Four estimates tested against bounds for two electrons on a graph of five sites and six bonds

The bonds ⟨ij⟩ are 1–2, 1–3, 2–3, 2–4, 3–4, 3–5. An up and a down electron hop with amplitude −t, and have energy U on the same site and V on bonded sites. On which side of the lowest eigenvalue E₀ do the usual estimates from three moments of a state φ fall?
  (a) t = 1; U = −8; V = −4; φ is built from a configuration of lowest energy
  (b) t = 1; U = −4; V = −1; φ is built from a configuration of lowest energy

Bounds are rounded outwards (lower ones down, upper ones up), while estimates and Ritz values are rounded to the nearest. Percentages come from the rounded numbers as printed.

(a) Let ψ depend on the particles' sites, in the order named. No off-diagonal element is positive, so by Perron–Frobenius some ground state is nonnegative and has every symmetry. Up to the site permutation (1 4), and exchanging the electrons, the amplitudes (with their weights) are ψ₁ on [1,1] (2), ψ₂ on [1,2] (4), ψ₃ on [1,3] (4), ψ₄ on [1,4] (2), ψ₅ on [1,5] (4), ψ₆ on [2,2] (1), ψ₇ on [2,3] (2), ψ₈ on [2,5] (2), ψ₉ on [3,3] (1), ψ₁₀ on [3,5] (2), ψ₁₁ on [5,5] (1). The weight w counts the configurations that share an amplitude. H is symmetric for the squared norm Σ wψ², and ⟨H⟩ = Σ wψ(Hψ)/Σ wψ². On the amplitudes, H acts as
  (Hψ)₁ = −8ψ₁ − 2ψ₂ − 2ψ₃
  (Hψ)₂ = −ψ₁ − 4ψ₂ − ψ₃ − ψ₄ − ψ₆ − ψ₇
  (Hψ)₃ = −ψ₁ − ψ₂ − 4ψ₃ − ψ₄ − ψ₅ − ψ₇ − ψ₉
  (Hψ)₄ = −2ψ₂ − 2ψ₃
  (Hψ)₅ = −ψ₃ − ψ₈ − ψ₁₀
  (Hψ)₆ = −4ψ₂ − 8ψ₆ − 2ψ₇
  (Hψ)₇ = −2ψ₂ − 2ψ₃ − ψ₆ − 4ψ₇ − ψ₈ − ψ₉
  (Hψ)₈ = −2ψ₅ − ψ₇ − ψ₁₀
  (Hψ)₉ = −4ψ₃ − 2ψ₇ − 8ψ₉ − 2ψ₁₀
  (Hψ)₁₀ = −2ψ₅ − ψ₈ − ψ₉ − 4ψ₁₀ − ψ₁₁
  (Hψ)₁₁ = −2ψ₁₀ − 8ψ₁₁

φ = (1, 0, 0, 0, 0, 0, 0, 0, 0, 0, 0) has Hφ = (−8, −1, −1, 0, 0, 0, 0, 0, 0, 0, 0) and H²φ = (68, 13, 13, 4, 1, 4, 4, 0, 4, 0, 0). Its means of H, H² and H³ are −16/2, 136/2, −1192/2, so its energy is η = −8, with variance σ² = 4 and third central moment κ = 12. In the span of φ and Hφ, the Ritz values are η + y ± √(y² + σ²) with y = κ/(2σ²), here −13/2 ± √(9/4 + 4) ≈ −9.000, −4.000, and φ's squared overlap with the lower state is p = [1 + y/√(y² + σ²)]/2 ≈ 0.800.

For any positive ψ, the lowest level is a weighted average of the entry-by-entry ratios Hψ/ψ, as the overlap of ψ with that nonnegative ground state shows. So the least ratio is a lower bound (Barta), while ⟨H⟩ is an upper bound. ψ = (30, 20, 22, 8, 4, 48, 29, 5, 60, 12, 9) gives Hψ = (−324, −217, −239, −84, −39, −522, −313, −49, −650, −130, −96), with ratios of about −10.8, −10.85, −10.86, −10.5, −9.75, −10.875, −10.79, −9.8, −10.83, −10.83, −10.67. The least gives E₀ ≥ −87/8 = −10.875, and ⟨H⟩ = (−19440 − 17360 − 21032 − 1344 − 624 − 25056 − 18154 − 490 − 39000 − 3120 − 864)/(1800 + 1600 + 1936 + 128 + 64 + 2304 + 1682 + 50 + 3600 + 288 + 81) = −3756/347 ≤ −10.8242.

Hence −10.875 ≤ E₀ ≤ −10.8242, a gap of 1.8% of the trial energy's depth below the best unsymmetrized configuration (at −8). Numerically (uncertified) E₀ ≈ −10.8257, so the lower bound has 97% of the slack.

Set against that enclosure, the estimates from φ (with the Ritz values and p unrounded) are
  Weinstein, η − σ: −10.000, above E₀
  Temple, η − σ²/(β − η) with the upper Ritz value for β: −9.000, above E₀
  Davidson, which multiplies the lower Ritz value's gain on η by 2 − p: −9.200, above E₀
  connected moments, η − σ⁴/κ: −9.333, above E₀
Temple's formula has returned the lower Ritz value, an upper bound: it needs a β that is at most the second level. Weinstein's interval η ± σ always holds some level, but here not the lowest.

(b) Now
  (Hψ)₁ = −4ψ₁ − 2ψ₂ − 2ψ₃
  (Hψ)₂ = −ψ₁ − ψ₂ − ψ₃ − ψ₄ − ψ₆ − ψ₇
  (Hψ)₃ = −ψ₁ − ψ₂ − ψ₃ − ψ₄ − ψ₅ − ψ₇ − ψ₉
  (Hψ)₄ = −2ψ₂ − 2ψ₃
  (Hψ)₅ = −ψ₃ − ψ₈ − ψ₁₀
  (Hψ)₆ = −4ψ₂ − 4ψ₆ − 2ψ₇
  (Hψ)₇ = −2ψ₂ − 2ψ₃ − ψ₆ − ψ₇ − ψ₈ − ψ₉
  (Hψ)₈ = −2ψ₅ − ψ₇ − ψ₁₀
  (Hψ)₉ = −4ψ₃ − 2ψ₇ − 4ψ₉ − 2ψ₁₀
  (Hψ)₁₀ = −2ψ₅ − ψ₈ − ψ₉ − ψ₁₀ − ψ₁₁
  (Hψ)₁₁ = −2ψ₁₀ − 4ψ₁₁

φ = (1, 0, 0, 0, 0, 0, 0, 0, 0, 0, 0) has Hφ = (−4, −1, −1, 0, 0, 0, 0, 0, 0, 0, 0) and H²φ = (20, 6, 6, 4, 1, 4, 4, 0, 4, 0, 0). Its means of H, H² and H³ are −8/2, 40/2, −208/2, so η = −4, with σ² = 4 and κ = 8. The Ritz values are −3 ± √(1 + 4) ≈ −5.236, −0.764, and p ≈ 0.724.

ψ = (26, 21, 23, 12, 6, 43, 30, 8, 52, 13, 8) gives Hψ = (−192, −155, −170, −88, −44, −316, −221, −55, −386, −93, −58), with ratios of about −7.38, −7.38, −7.39, −7.33, −7.33, −7.35, −7.37, −6.875, −7.42, −7.15, −7.25. The least gives E₀ ≥ −193/26 ≥ −7.4231, and ⟨H⟩ = (−9984 − 13020 − 15640 − 2112 − 1056 − 13588 − 13260 − 880 − 20072 − 2418 − 464)/(1352 + 1764 + 2116 + 288 + 144 + 1849 + 1800 + 128 + 2704 + 338 + 64) ≤ −7.3718.

Hence −7.4231 ≤ E₀ ≤ −7.3718, a gap of 1.5% of the trial energy's depth below the best unsymmetrized configuration (at −4). Numerically E₀ ≈ −7.3728, so the lower bound has 98% of the slack.

Set against that enclosure, the estimates from φ (with the Ritz values and p unrounded) are
  Weinstein: −6.000, above E₀
  Temple: −5.236, above E₀
  Davidson: −5.578, above E₀
  connected moments: −6.000, above E₀